Delsarte–Yudin bounds for 6 particles on a circle with the harmonic contact repulsion max(0, 1 − r/1.4)²

N = 6 classical particles lie on the unit circle in ℝ², and r is the chord between two. The energy E sums max(0, 1 − r/1.4)² over all 15 pairs, and E₀ is its minimum. Particles may coincide.

Bounds, including those on the energy's second difference in N, are rounded outwards (lower ones down, upper ones up) after allowing for numerical error, which can move even a round value. Gaps and the slack on the trial come from the printed bounds.

Write max(0, 1 − r/1.4)² as f(t), with t = x·y = 1 − r²/2. For a pair at the angle θ put P_k(t) = cos kθ. By the addition theorem, each structure factor S_k = 1 + (1/3) Σ_pairs P_k(t) is a sum of squares. For h = Σ c_k P_k,
E = 18 c₀ − 3 h(1) + Σ_pairs (f − h) + 3 Σ_(k≥1) c_k S_k,
so E₀ ≥ 18 c₀ − 3 h(1) if h ≤ f and c₁, c₂, … ≥ 0. Numerically f = 0.153 + 0.274 P₁ + 0.197 P₂ + 0.116 P₃ + 0.0602 P₄ + 0.0342 P₅ + 0.0249 P₆ + 0.0196 P₇ + 0.0145 P₈ + … No coefficient with 1 ≤ k ≤ 20 is below −10⁻⁵.

Linear programs find h, and interval arithmetic proves h ≤ f. The dual optimum (uncertified) gives a particle w partners at each contact point t, and its first negative S_k shows the least degree worth trying next. Up to degree 1 nothing beats h = 0 noticeably.
degree | t (w) with w ≥ 0.01 | f(t) | lower bound | next S_k ≤ −0.002 (k ≤ 30) | seconds
2 | −1 (1.8), 0.25 (3.2) | 0, 0.016 | 0.150 | S₃ = −3.0 | 0.06
3 | −0.768 (2.6), 0.434 (2.4) | 0, 0.058 | 0.4087 | S₄ = −2.0 | 0.04
4 | −1 (1), −0.519 (2), 0.238 (0.29), 0.518 (1.8) | 0, 0, 0.014, 0.089 | 0.489662 | S₇ = −0.38 | 0.05
7 | −1 (1), −0.5 (2), 0.5 (2) | 0, 0, 0.082 | 0.48979591 | – | 0.06

The best of 300 descents has, numerically, the same distances around every particle. Its pairs lie at t = −1 (×3), −1/2 (×6), 1/2 (×6), where f = 0, 0, 0.08163. Its S_k start 0, 0, 0, 0, 0, 6.0, 0, 0. Its verified energy gives 0.48979591 ≤ E₀ ≤ 0.48979592. Relative to the upper bound, the gap is 69% at degree 2, 17% at 3, 0.027% at 4 and under 0.0001% at 7.

A short certificate is exactly
h = 0.114024 + 0.20031 P₁ + 0.13163 P₂ + 0.05961 P₃ + 0.01479 P₄ + 0.00054 P₇,
with h ≤ f proved on 24 subintervals. It has h(1) = 0.520904 against f(1) = 1, so E₀ ≥ 0.4897200. Its slack on the trial is 7.59×10⁻⁵. From unrounded values, the S_k supply under 0.1% of that. The table shares out the rest, assigning the trial's pairs to the nearest local minimum of f − h.
t | P₁, P₂, P₃, P₄, P₇ | f | h | pairs | share of slack
−0.999 | −0.999, 0.996, −0.991, 0.984, −0.951 | 0 | −0.000016 | 3 | 63.2%
−0.5 | −0.5, −0.5, 1, −0.5, −0.5 | 0 | −0.000001 | 6 | 7.9%
0.5 | 0.5, −0.5, −1, −0.5, 0.5 | 0.081633 | 0.081629 | 6 | 28.9%

The same h gives E₀ ≥ 0.057012N² − 0.260452N for every N.
N | lower | upper
4 | −0.130 | 0.001
5 | 0.12304 | 0.12850
6 | 0.4897200 | 0.48979592
7 | 0.9704 | 1.0117
8 | 1.5651 | 1.6440
A negative bound says less than E₀ ≥ 0, which holds as f ≥ 0.
With the best bounds for 6, this puts E₀(7) − 2E₀(6) + E₀(5) between 0.113 and 0.161.